Bounds on the spread of a 11a′ hole in cis-HSiSH

HSiSH is a chain H–Si–S–H′ with dihedral angle τ (0° is cis), with z pointing from Si to S and H in the yz plane on the +y side. It has Si–H = 1.53 Å, Si–S = 2.16 Å, S–H′ = 1.36 Å, ∠HSiS = 95°, ∠H′SSi = 102° and τ = 0°. Ĥ is the Coulomb Hamiltonian of 8 electrons (24 more are frozen) in 8 orbitals: 11a′² 12a′² 3a″² 13a′² of Hartree–Fock (RHF) in cc-pVDZ, and the 4 virtual combinations closest to the STO-3G space. Its rounded integrals define a finite-basis problem, not the continuum one. Energies are in eV, with totals counted from E(RHF) = −687.608 Eh. The Fock levels are 11a′ −15.12 (49% on S), 12a′ −11.62 (65% on S), 3a″ −10.75 (91% on S), 13a′ −9.41 (79% on Si), 4a″ 3.50 (91% on Si), 14a′ 8.66 (68% on Si), 15a′ 10.18 (39% on S) and 16a′ 12.79 (44% on Si). Percentages are uncertified weights of orbitals on atoms and, below, of vectors in excitations i → a of the RHF determinant (only the largest are listed).

ψ is the lowest of 924 ¹A′ states (in Cs). An electron is suddenly removed from 11a′. Bound the probability F(t) that the ion is left less than t above ψ, from k Lanczos steps on the normalized hole state. Their diagonal and off-diagonal elements a_k and b_k are fixed by its first 2k energy moments (ψ comes from an untimed, verified diagonalization). Bounds are rounded outwards. Widths are taken from the printed bounds; other table entries, intermediate steps and diagnostics use unrounded values.

The 11a′ spin orbital has occupation 0.9917, and its hole spreads over 1204 ²A′ states with mean a₁ = 15.480, against Koopmans' 15.12. The variance, b₁² = 2.579², is 14% 11a′ 3a″ → 4a″, 14% 11a′ 12a′ → 14a′ and 11% 11a′ 13a′ → 14a′. By Cantelli, F(11) ≤ 2.579²/(2.579² + 4.480²) < 0.250 and F(23) ≥ 7.520²/(2.579² + 7.520²) ≈ 0.894.

With a₂ = 28.154 and b₂ = 7.261, the orthonormal polynomials at t = 17 are p₁ = 1.520/2.579 = 0.5894 and p₂ = (−11.154×0.5894 − 2.579)/7.261 = −1.2606. So a line at 17 can hold at most 1/(1 + 0.5894² + 1.2606²) ≈ 0.341. It does so when the Lanczos matrix is extended to 3×3 with the diagonal element 17 − 7.261×0.5894/(−1.2606) ≈ 20.4, which gives the rounded weights 0.6432 at 14.2, 0.3405 at 17 and 0.0163 at 32.8. By the Chebyshev–Markov–Stieltjes inequalities, its weight below t, without and with that line, encloses the true one: F(17) is in [0.643, 0.984]. No gap is needed.

The chain goes on with (a, b) = (37.4, 14.2), (40.8, 21.2), …, and 32 steps take 45 ms. The table bounds F(t), and its last row the most that any cell of a fine partition of the energy axis can hold:
t | k = 1 | k = 2 | k = 4 | k = 8 | k = 16 | k = 32
11 | [0, 0.250] | [0, 0.056] | [0, 0.011] | [0, 0.009] | [0, 0.004] | [0, 0.002]
13 | [0, 0.520] | [0, 0.216] | [0, 0.072] | [0, 0.056] | [0.001, 0.028] | [0.003, 0.004]
14 | [0, 0.753] | [0, 0.524] | [0, 0.300] | [0, 0.228] | [0.001, 0.130] | [0.011, 0.095]
15 | [0, 0.967] | [0, 0.967] | [0.017, 0.953] | [0.027, 0.949] | [0.061, 0.943] | [0.092, 0.931]
16 | [0.038, 1] | [0.323, 0.982] | [0.607, 0.963] | [0.718, 0.956] | [0.849, 0.947] | [0.926, 0.942]
17 | [0.257, 1] | [0.643, 0.984] | [0.798, 0.968] | [0.863, 0.958] | [0.915, 0.948] | [0.938, 0.943]
19 | [0.650, 1] | [0.847, 0.988] | [0.889, 0.977] | [0.919, 0.965] | [0.934, 0.954] | [0.940, 0.946]
23 | [0.894, 1] | [0.929, 0.995] | [0.933, 0.993] | [0.942, 0.985] | [0.948, 0.980] | [0.954, 0.974]
any one line | ≤ 1 | ≤ 0.98 | ≤ 0.95 | ≤ 0.94 | ≤ 0.92 | ≤ 0.85

Diagonalization (uncertified) finds the main lines 0.078 at 13.90 (79% 3a″ 13a′ → 4a″), 0.81 at 14.97 (79% 11a′ hole), 0.050 at 15.55 (81% 3a″ 13a′ → 4a″) and 0.0073 at 21.40 (55% 12a′ 13a′ → 14a′). The widest interval left, at t = 15, is 0.03 eV from the line at 14.97. By k = 32, at least 15% of the 11a′ hole is provably outside its strongest line.

For each hole, the same bounds on F at a window's two ends bound the weight in it:
hole | occupation | a₁ | b₁ | k | heaviest Ritz line | window | weight in it
11a′ | 0.992 | 15.48 | 2.58 | 32 | 0.821 at 14.98 | 13 to 17 | [0.935, 0.939]
12a′ | 0.992 | 11.93 | 2.97 | 32 | 0.952 at 11.35 | 9 to 13 | [0.952, 0.953]
3a″ | 0.993 | 11.00 | 3.31 | 32 | 0.946 at 10.26 | 8 to 12 | [0.946, 0.947]
13a′ | 0.985 | 9.59 | 2.62 | 32 | 0.947 at 9.07 | 7 to 11 | [0.946, 0.948]